Confining the equilibrium size of ¹Ag in two electrons on four charges 1/2 (R × 2R rectangle)

Two electrons move in the continuum around fixed point charges: X(1), X(2), X(3) and X(4) go round a rectangle, whose side X(1)–X(2) is R and whose side X(2)–X(3) is 2R. In atomic units Ĥ = h₁ + h₂ + 1/r₁₂ + C/R, with h = −∇²/2 − (1/2)/r_X(1) − (1/2)/r_X(2) − (1/2)/r_X(3) − (1/2)/r_X(4). Here C/R is the centres' exact repulsion, so C is 2·(1/4)/1 + 2·(1/4)/2 + 2·(1/4)/2.236 ≈ 0.974. The point group is D2h, with X(1) at (−1.00, −0.50, 0)R, X(2) at (−1.00, 0.50, 0)R, X(3) at (1.00, 0.50, 0)R and X(4) at (1.00, −0.50, 0)R. E(R) is the lowest level in ¹Ag (totally symmetric). Where is its minimum, with the shape held fixed?

Bounds are rounded outwards (lower ones down, upper ones up), C is rounded down in the bound for small R, and each chord's constant term comes from its rounded slope. Gaps and percentages come from the printed numbers, and the gaps are rounded up.

At each size, h is replaced by certified lower bounds on its levels, and 1/r₁₂ by the smaller (Q r₁₂ Q)⁻¹ on a set Q of orbital pairs. That is Bazley's lower bound on E, and it also gives a ρ below the next level. A normalized ψ of K correlated Gaussians gives the upper bound λ, with residual r = (Ĥ − λ)ψ. For a shift c that makes Ĥ + c positive, (Ĥ − E)(Ĥ − ρ)/(Ĥ + c) ≥ 0. This weighted form of Temple's inequality puts E within the gap μ(ρ + c)/(ρ − λ) of λ, for a certified μ ≥ ⟨r|(Ĥ + c)⁻¹|r⟩, rounded up far enough to cover the rounding of λ. An uncertified scan with a small basis locates the well and guides the choice of sizes. At R = 1.43, where ρ = −0.278 and c = 1.65:

K | λ | weighted gap
8 | −0.5271 | 0.00231·1.372/0.2491 ≤ 0.0128
16 | −0.52800 | 0.000481·1.372/0.25000 ≤ 0.00264
32 | −0.528163 | 6.90×10⁻⁵·1.372/0.250163 ≤ 0.000379
64 | −0.5281874 | 6.87×10⁻⁶·1.372/0.2501874 ≤ 0.0000377
128 | −0.52818966 | 8.57×10⁻⁷·1.372/0.25018966 ≤ 0.00000470
256 | −0.528189930 | 1.33×10⁻⁷·1.372/0.250189930 ≤ 0.000000730

The well's lowest upper bound is U = −0.528189930, at R = 1.43. Other sizes, each with its own c, can do with fewer Gaussians where they lie well above that:

R | Bazley | ρ | K | λ | weighted gap | best lower bound L | seconds
0.4 | 0.2434 | 0.771 | 8 | 0.2695 | 0.00342·3.437/0.5015 ≤ 0.0235 | 0.2460 | 5.5
0.85 | −0.4643 | −0.098 | 16 | −0.44766 | 0.000398·1.947/0.34966 ≤ 0.00222 | −0.44988 | 6.1
1.24 | −0.5343 | −0.248 | 32 | −0.523749 | 5.98×10⁻⁵·1.517/0.275749 ≤ 0.000329 | −0.524078 | 7.8
1.37 | −0.5365 | −0.270 | 64 | −0.5278594 | 6.21×10⁻⁶·1.43/0.2578594 ≤ 0.0000345 | −0.5278939 | 14
1.408 | −0.5364 | −0.275 | 256 | −0.528161331 | 1.11×10⁻⁷·1.404/0.253161331 ≤ 0.000000616 | −0.528161947 | 130
1.419 | −0.5362 | −0.276 | 256 | −0.528188116 | 9.54×10⁻⁸·1.388/0.252188116 ≤ 0.000000526 | −0.528188642 | 130
1.43 | −0.5361 | −0.278 | 256 | −0.528189930 | 1.33×10⁻⁷·1.372/0.250189930 ≤ 0.000000730 | −0.528190660 | 130
1.432 | −0.5362 | −0.278 | 256 | −0.528187665 | 1.18×10⁻⁷·1.373/0.250187665 ≤ 0.000000648 | −0.528188313 | 120
1.444 | −0.5360 | −0.279 | 256 | −0.528157743 | 1.35×10⁻⁷·1.377/0.249157743 ≤ 0.000000747 | −0.528158490 | 110
1.49 | −0.5352 | −0.284 | 64 | −0.5278003 | 6.89×10⁻⁶·1.353/0.2438003 ≤ 0.0000383 | −0.5278386 | 12
1.65 | −0.5306 | −0.320 | 32 | −0.524264 | 6.56×10⁻⁵·1.24/0.204264 ≤ 0.000399 | −0.524663 | 7.1
2.25 | −0.5019 | −0.330 | 16 | −0.49849 | 0.000482·0.878/0.16849 ≤ 0.00252 | −0.50101 | 5.5
4.7 | −0.4064 | −0.306 | 8 | −0.40548 | 0.00117·0.707/0.09948 ≤ 0.00832 | −0.4064 | 5.2
10 | −0.3129 | −0.290 | 8 | −0.3117 | 0.00155·0.753/0.0217 ≤ 0.0538 | −0.3129 | 5.2

Scaling lengths by R turns R²Ĥ into a kinetic energy plus R times a fixed potential, so R²E is concave and lies above its chords. Between sizes a and b, R²(E − U) is therefore at least its own chord less |U|(R − a)(b − R). Give each size with L > U the reach w = R√((L − U)/|U|), rounded down. By Cauchy–Schwarz, E stays above U between two sizes whose reaches add up to more than the step between them:

R | L − U | w | w + next w, against the step
0.4 | 0.774189930 | 0.484 | 0.811 > 0.45
0.85 | 0.078309930 | 0.327 | 0.436 > 0.39
1.24 | 0.004111930 | 0.109 | 0.1414 > 0.13
1.37 | 0.000296030 | 0.0324 | 0.0426 > 0.038
1.408 | 0.000027983 | 0.0102 | 0.01241 > 0.011
1.419 | 0.000001288 | 0.00221 | —
1.43 | −0.000000730 | no reach | —
1.432 | 0.000001617 | 0.0025 | 0.0136 > 0.012
1.444 | 0.000031440 | 0.0111 | 0.0495 > 0.046
1.49 | 0.000351330 | 0.0384 | 0.1724 > 0.16
1.65 | 0.003526930 | 0.134 | 0.644 > 0.6
2.25 | 0.027179930 | 0.51 | 2.76 > 2.45
4.7 | 0.121789930 | 2.25 | 8.63 > 5.3
10 | 0.215289930 | 6.38 | —

For small R, uniting the centres and dropping the electrons' repulsion (1s², charge 2) gives E ≥ −4 + 0.9736/R, which is at least 0.86 up to R = 0.2. Its reach there is 0.324, and 0.808 > 0.2 joins it to R = 0.4. For large R, the lowest level of h is above −0.2291 at R = 10 and never falls on stretching (Lieb and Simon), so from there on E ≥ −0.4582 > U. Over all R, then, E is lowest between R = 1.419 and 1.432 (±0.46%). The chords there, rounded down to R²E ≥ 1.072316880 − 1.505184588R and 1.078166544 − 1.509275262R, keep E above −0.52819757 and −0.52819067, so that minimum is in [−0.52819757, −0.528189930]. The minimum is between 0.278189930 and 0.27819757 below separated centres with one 1s electron on a charge 1/2 and one 1s electron on another charge 1/2 (−1/8 − 1/8 = −0.25), a depth known to ±0.0014%. Other ways of breaking up, or of changing shape, may lie lower. Bazley's bounds alone first exceed U at R = 0.85 and 2.25, going outwards.